A dilute two-dimensional Bose gas with a hard core and one repulsive step

Spinless bosons fill the plane, with ħ = mass = 1 and a pair potential v(r) that is infinite for r < 0.7, 100 up to r = 1 and 0 beyond. We bound the ground-state energy per particle, e, in the thermodynamic limit, at the densities n = 0.00002, n = 5×10⁻⁷, n = 2×10⁻²¹ and n = 10⁻³⁹.

Bounds on e are rounded outwards (lower ones down, upper ones up), and the gaps between them come from the printed numbers. Each k² is rounded down.

Solve ∇²f = vf outwards, with I₀(κr) and K₀(κr), κ = √v: κ = 10 gives f′/f = 9.536 at r = 1. Matching ln(r/a) gives the scattering length a = exp(−1/9.536) = 0.9004. Energies marked * are in units of the dilute limit, 2πn/|ln na²|.

Dyson's lemma. If −∇²f + vf = k²f has f > 0 and f′ ≥ 0 up to R, then integrating along rays in the other particles' Voronoi cells gives H ≥ k²X/2, where X counts the particles with a neighbour within R. The others form a packing, so their share is at most 2/(√3 nR²) (Thue), and e ≥ k²(1 − share)/2.

From above, take such an f with f′(b) just above 0, scaled to 1 from b on. Its product over pairs has e = (n/2)∫g(v − ½∇²ln f) (Jackson–Feenberg). The bracket is nonnegative, and as f ≤ 1 the pair distribution obeys g ≤ f²/(1 − h)², with h = n∫(1 − f²). So e ≤ e₂/(1 − h)², where e₂ = (n/2)∫(f′² + vf²).

Quantity | n = 0.00002 | n = 5×10⁻⁷ | n = 2×10⁻²¹ | n = 10⁻³⁹
na² | 0.0000162 | 4.05×10⁻⁷ | 1.62×10⁻²¹ | 8.11×10⁻⁴⁰
R | 320 | 2100 | 3.4×10¹⁰ | 4.7×10¹⁹
k² | 0.00000379 | 6.45×10⁻⁸ | 7.32×10⁻²³ | 2.02×10⁻⁴¹
packed share | 0.564 | 0.524 | 0.4994 | 0.523
e* ≥ | 0.0725 | 0.0719 | 0.0697 | 0.0690
b | 100 | 600 | 8×10⁹ | 1.5×10¹⁹
h | 0.0693 | 0.04488 | 0.00893 | 0.00804
e₂* | 1.2274 | 1.17268 | 1.0559 | 1.0225
e* ≤ | 1.4170 | 1.2855 | 1.0751 | 1.0392

Cells (Lieb–Yngvason). In Neumann cells of side ℓ, keep a share η of the kinetic energy, with gap Δ = ηπ²/(2ℓ²), and turn the rest into UX, with U = (1 − η)k²/2. In the constant state |0⟩ of p particles, let q be the chance that a pair is within R, and q₀ ≤ 1 its value without walls. Then ⟨X⟩ ≥ x = p(q/q₀)(1 − (1 − q₀)^(p−1)), and counting pairs gives ⟨X²⟩/⟨X⟩ ≤ w = min(p, p(p − 1)q[2 + (p − 2)(4q₀ + (p − 3)q)]/x). Since X ≥ X|0⟩⟨0|X/⟨X⟩, the cell's energy Eₚ is at least the smaller root of E² − (Δ + Uw)E + ΔUx, and E₁ = 0. If Eₚ ≥ μp − c up to a p at which Eₚ ≥ μp, superadditivity extends that to all p, and e ≥ μ − c/(nℓ²). The tables show a few p, and their x, w and Eₚ* use unrounded inputs.

n = 0.00002: ℓ = 310, R = 100, k² = 0.00005 and η = 0.63 give Δ* = 2.84, U* = 0.812 and q = 0.2428. Take μ* = 0.2379.
p | 2 | 3 | 5
x | 0.4856 | 1.219 | 2.951
w | 2.000 | 3.000 | 5.000
Eₚ* | 0.2668 | 0.6011 | 1.192
Eₚ* − μ*p | −0.209 | −0.1126 | 0.0025
The worst of all p ≤ 5 is p = 1, so e* ≥ 0.2379 − 0.2379/1.922, which certifies 0.114.

n = 5×10⁻⁷: ℓ = 2100, R = 640, k² = 8.35×10⁻⁷ and η = 0.61 give Δ* = 3.20, U* = 0.763 and q = 0.2206. Take μ* = 0.2389.
p | 2 | 4 | 6
x | 0.4412 | 1.950 | 3.728
w | 2.000 | 4.000 | 6.000
Eₚ* | 0.2401 | 0.8872 | 1.434
Eₚ* − μ*p | −0.2377 | −0.0684 | 0.0006
The worst of all p ≤ 6 is p = 1, so e* ≥ 0.2389 − 0.2389/2.205, which certifies 0.130.

n = 2×10⁻²¹: ℓ = 3.3×10¹⁰, R = 1.1×10¹⁰, k² = 7.35×10⁻²² and η = 0.32 give Δ* = 5.52, U* = 0.952 and q = 0.2565. Take μ* = 0.3809.
p | 2 | 4 | 6
x | 0.5129 | 2.128 | 3.893
w | 2.000 | 4.000 | 6.000
Eₚ* | 0.3829 | 1.413 | 2.288
Eₚ* − μ*p | −0.3789 | −0.1106 | 0.0026
The worst of all p ≤ 6 is p = 1, so e* ≥ 0.3809 − 0.3809/2.178, which certifies 0.206.

n = 10⁻³⁹: ℓ = 4.5×10¹⁹, R = 1.5×10¹⁹, k² = 2.04×10⁻⁴⁰ and η = 0.22 give Δ* = 7.68, U* = 1.14 and q = 0.2565. Take μ* = 0.4899.
p | 2 | 4 | 6
x | 0.5129 | 2.128 | 3.893
w | 2.000 | 4.000 | 6.000
Eₚ* | 0.4733 | 1.782 | 2.944
Eₚ* − μ*p | −0.5065 | −0.1776 | 0.0046
The worst of all p ≤ 6 is p = 2, so e* ≥ 0.4899 − 0.5065/2.025, which certifies 0.239.

Result | n = 0.00002 | n = 5×10⁻⁷ | n = 2×10⁻²¹ | n = 10⁻³⁹
e* ≥, cells reoptimized for Temple's Ux(Δ − Uw)/(Δ − Ux) | 0.0833 | 0.0871 | 0.180 | 0.224
best gap/upper bound | 92% | 90% | 81% | 77%